A donor in a flat parabolic wire

The confinement has ω_x = 2. In effective atomic units and without spin, H = ½p² + 2x² − 1/r. Enclose E, the second level with even parity under x → −x and odd parity under y → −y, in the 2D continuum.

Bounds, including intermediate ones, are rounded outwards (lower ones down, upper ones up). Gaps and percentages come from the printed numbers.

Expanded, H = H₀ − 1/r with H₀ = ½p² + 2x². Its normal modes have Ω = 2 along x, and motion along y is free. So its spectrum in the sector starts at E₀ = 1.

Dropping the harmonic terms leaves the Coulomb level n = 5/2, so E ≥ −2/25. Giving 0.175p² to the attraction puts its level n = 5/2 at −0.08/0.35. Then H₀ − 0.175p² starts at 1·√0.65 ≥ 0.8062. Together, E ≥ 0.5776.

To prove E ≥ ε, show that H − ε has at most one negative eigenvalue. For a share t of the kinetic energy, write H − ε = [t(p² + λ²)/2 − 1/r] + W. The bracket is diagonal in the Sturmians, which are Coulomb functions with the common exponent λ and ⟨1/r⟩ = 1. Its entries are tλn − 1, with n = radial nodes + |m| + ½, so only the first few are negative. If W ≥ 0, then W ≥ WP(PWP)⁻¹PW for any projector P (Aronszajn), and with P on a few Sturmians that leaves a finite matrix. For one function φ, with w = ⟨s, Wφ⟩ on each Sturmian s, the determinant changes sign, so that one negative eigenvalue is lifted, if ⟨φ, Wφ⟩ + Σw²/(tλn − 1) < 0. Sturmians left out of a table have w = 0.

Take t = 0.34, λ = 1.1 and ε = 0.6. Then H₀ − 0.17p² starts at 1·√0.66 ≥ 0.81240. That is at least ε + tλ²/2 = 0.8057, so W ≥ 0. For the single Sturmian φ with n, abs(m) = 5/2, 1,
  Wφ = [1.815/r − 1.205 + 2x²]φ.
The table has each operator's element between s and φ at λ = 1. By scaling, w is their sum with the weights −1.205/1.1 ≈ −1.0955 and 2/1.1³ ≈ 1.5026, plus 1.815 for s = φ.
s (n, abs(m)) | overlap | x² | w | tλn − 1 | w²/(tλn − 1)
3/2, 1 | −√3/2 | −15√3/8 | −3.931 | −0.439 | −35.20
5/2, 1 | 5/2 | 75/8 | 13.16 | −0.065 | −2664
7/2, 1 | −√2 | −135√2/16 | −16.38 | 0.309 | 868.3
7/2, 3 | 0 | −35√30/16 | −18.00 | 0.309 | 1049
9/2, 1 | 0 | 21√30/16 | 10.80 | 0.683 | 170.8
9/2, 3 | 0 | 13√210/16 | 17.69 | 0.683 | 458.2
11/2, 1 | 0 | −3√5/4 | −2.520 | 1.057 | 6.008
11/2, 3 | 0 | −√210/4 | −5.444 | 1.057 | 28.04
The last column and ⟨φ, Wφ⟩ = 13.16 add up to −110 < 0. That lifts one of the two negative eigenvalues, so E ≥ 0.6.

Now P takes all Sturmians with n ≤ N. The upper bound is Rayleigh–Ritz's in the same shells, with its own λ, and both are checked in interval arithmetic.
N | functions | λ | t | lower | upper | gap/binding | seconds, given λ
5/2 | 2 | 1.8 | 0.16 | 0.65 | 4.0 | 30 | 0.02
7/2 | 4 | 1.4 | 0.2 | 0.69 | 2.4 | 16 | 0.02
11/2 | 9 | 2 | 0.1 | 0.74 | 1.56 | 7.5 | 0.03
15/2 | 16 | 2 | 0.079 | 0.801 | 1.28 | 4.4 | 0.02
21/2 | 30 | 2 | 0.068 | 0.829 | 1.13 | 2.7 | 0.02
29/2 | 56 | 3 | 0.03 | 0.849 | 1.00 | 1.4 | 0.03
41/2 | 110 | 2 | 0.055 | 0.859 | 0.927 | 0.62 | 0.04
57/2 | 210 | 3 | 0.026 | 0.869 | 0.900 | 0.28 | 0.1
81/2 | 420 | 4 | 0.0137 | 0.8824 | 0.8912 | 0.080 | 0.9
103/2 | 676 | 4 | 0.013 | 0.8876 | 0.8900 | 0.022 | 1
The binding energy obeys 0.1100 ≤ E₀ − E ≤ 0.1124, and relative gaps use its lower end. The earlier lower bounds fall short of the best upper one by 882% (free atom), 284% (shared kinetic energy) and 264% (one-function projection).

Keeping only the lowest angular momenta, at N = 57/2 and the same λ, with t searched afresh:
max abs(m) | its weight in ψ at N = 103/2 (uncertified) | lower | upper
1 | 0.2904 | 0.58 | 3.2
3 | 0.2056 | 0.71 | 2.0
5 | 0.1605 | 0.77 | 1.50
7 | 0.1168 | 0.809 | 1.26
9 | 0.0802 | 0.829 | 1.13

The best Ritz function's moments (uncertified) are ⟨1/r⟩ ≈ 0.210, ⟨x²⟩ ≈ 0.249 and ⟨y²⟩ ≈ 51.9.

Other levels, bounded the same way:
sector | level | lower | upper | level − E ≥ | ≤
even in x, even in y | 1 | −1.71715 | −1.71687 | −2.60715 | −2.60447
odd in x, even in y | 1 | 2.05495 | 2.05496 | 1.16495 | 1.16736
odd in x, odd in y | 1 | 2.69364 | 2.69369 | 1.80364 | 1.80609
even in x, odd in y | 1 | 0.61534 | 0.61536 | −0.27466 | −0.27224

Varying a factor on the confining frequencies:
factor | E₀ | binding at least | at most
0.3 | 0.3 | 0.10229 | 0.10233
0.7 | 0.7 | 0.1077 | 0.1103
1 | 1 | 0.1100 | 0.1124